Quantum Max Cut on a bipartite graph with 11 vertices and 25 edges

On 11 qubits, hᵢⱼ = (1 − SWAPᵢⱼ)/2 projects on a singlet. Bound the top eigenvalue λ of Σ hᵢⱼ over the 25 edges 1–2, 1–4, 1–8, 1–10, 2–3, 2–5, 2–9, 2–11, 3–4, 3–6, 3–10, 4–5, 4–7, 4–9, 5–6, 5–8, 6–7, 6–9, 6–11, 7–8, 7–10, 8–9, 8–11, 9–10, 10–11.

Bounds are rounded outwards (lower ones down, upper ones up). Percentages come from the printed bounds, and the share of λ that the cut achieves is rounded down.

Any state's score bounds λ from below. A maximum cut, {1,3,5,7,9,11} | {2,4,6,8,10}, takes every edge, and scores 25/2 as a product state. Singlets on the matching 2–11, 3–6, 4–7, 5–8, 9–10 leave 1/4 on the other edges, and score 5 + 20/4 = 10.

From above, a star of d edges has Σh ≤ (d+1)/2, so the positive parts of 2⟨h⟩ − 1 form a fractional matching. Its dual, yᵢ + yⱼ ≥ 1 with y = 1 on {2,4,6,8,10} (0 elsewhere), gives λ ≤ (25 + 5)/2 = 15.

Squares of Hermitian operators are nonnegative, and expand by h² = h and {hᵢⱼ, hᵢₖ} = (hᵢⱼ + hᵢₖ − hⱼₖ)/2. Images are under the 120 symmetries generated by (4 10)(5 11), (3 5)(8 10), (2 4)(7 11) and (1 3)(6 8).
  (3 − (h₁,₂ + h₂,₃ + h₂,₅ + h₂,₉ + h₂,₁₁))² = 9 − 3(h₁,₂ + h₂,₃ + h₂,₅ + h₂,₉ + h₂,₁₁) − 0.5(h₁,₃ + h₁,₅ + h₁,₉ + h₁,₁₁ + h₃,₅ + h₃,₉ + h₃,₁₁ + h₅,₉ + h₅,₁₁ + h₉,₁₁), weight 1, 5 images
The weighted sum is ≥ 0, with constant 5×9 = 45. Dropping non-edges, each coefficient of −h should reach 3:
  20 edges like 1–2: 3
  2–9, 4–9, 6–9, 8–9, 9–10: 3
So λ ≤ 45/3 = 15.

Diagonalization certifies 14.8437 ≤ λ ≤ 14.8438. Measured from the lower end, the stars are 1.1% off and these squares 1.1%. At level k of a hierarchy, a semidefinite program finds the best sum of squares of degree-k polynomials in Paulis or swaps:
  Pauli level 1 (6 moments): λ ≤ 25.0001, 68% off
  swap level 1 (34 moments, 0.2 s): λ ≤ 14.8697, 0.18% off
  Pauli level 2 (34 moments): λ ≤ 14.8575, 0.093% off

Uncertified ⟨h⟩ at swap level 1 (in brackets, the top eigenstate), for one edge of each symmetry class: 0.60 (0.60) on 1–2, 0.59 (0.58) on 2–9.

Total spin 11/2 scores 0. For each lower total spin S, the top eigenvalue, and its bound from swap level 1 with ⟨hS²⟩ = S(S+1)⟨h⟩ imposed:
  S = 9/2, irrep [10,1], dimension 11 − 1 = 10: x/2 ≈ 4.618, where x² − 14x + 44 = 0; bound 4.619
  S = 7/2, irrep [9,2], dimension 55 − 11 = 44: x/2 ≈ 8.434, where x³ − 37x² + 438x − 1660 = 0; bound 8.473
  S = 5/2, irrep [8,3], dimension 165 − 55 = 110: 11.418; bound 11.485
  S = 3/2, irrep [7,4], dimension 330 − 165 = 165: 13.557; bound 13.610
  S = 1/2, irrep [6,5], dimension 462 − 330 = 132: 14.844; bound 14.869
Only S = 1/2 has a bound reaching λ.

By the printed squares alone, the cut achieves 12.5/15 ≥ 83.3% of λ.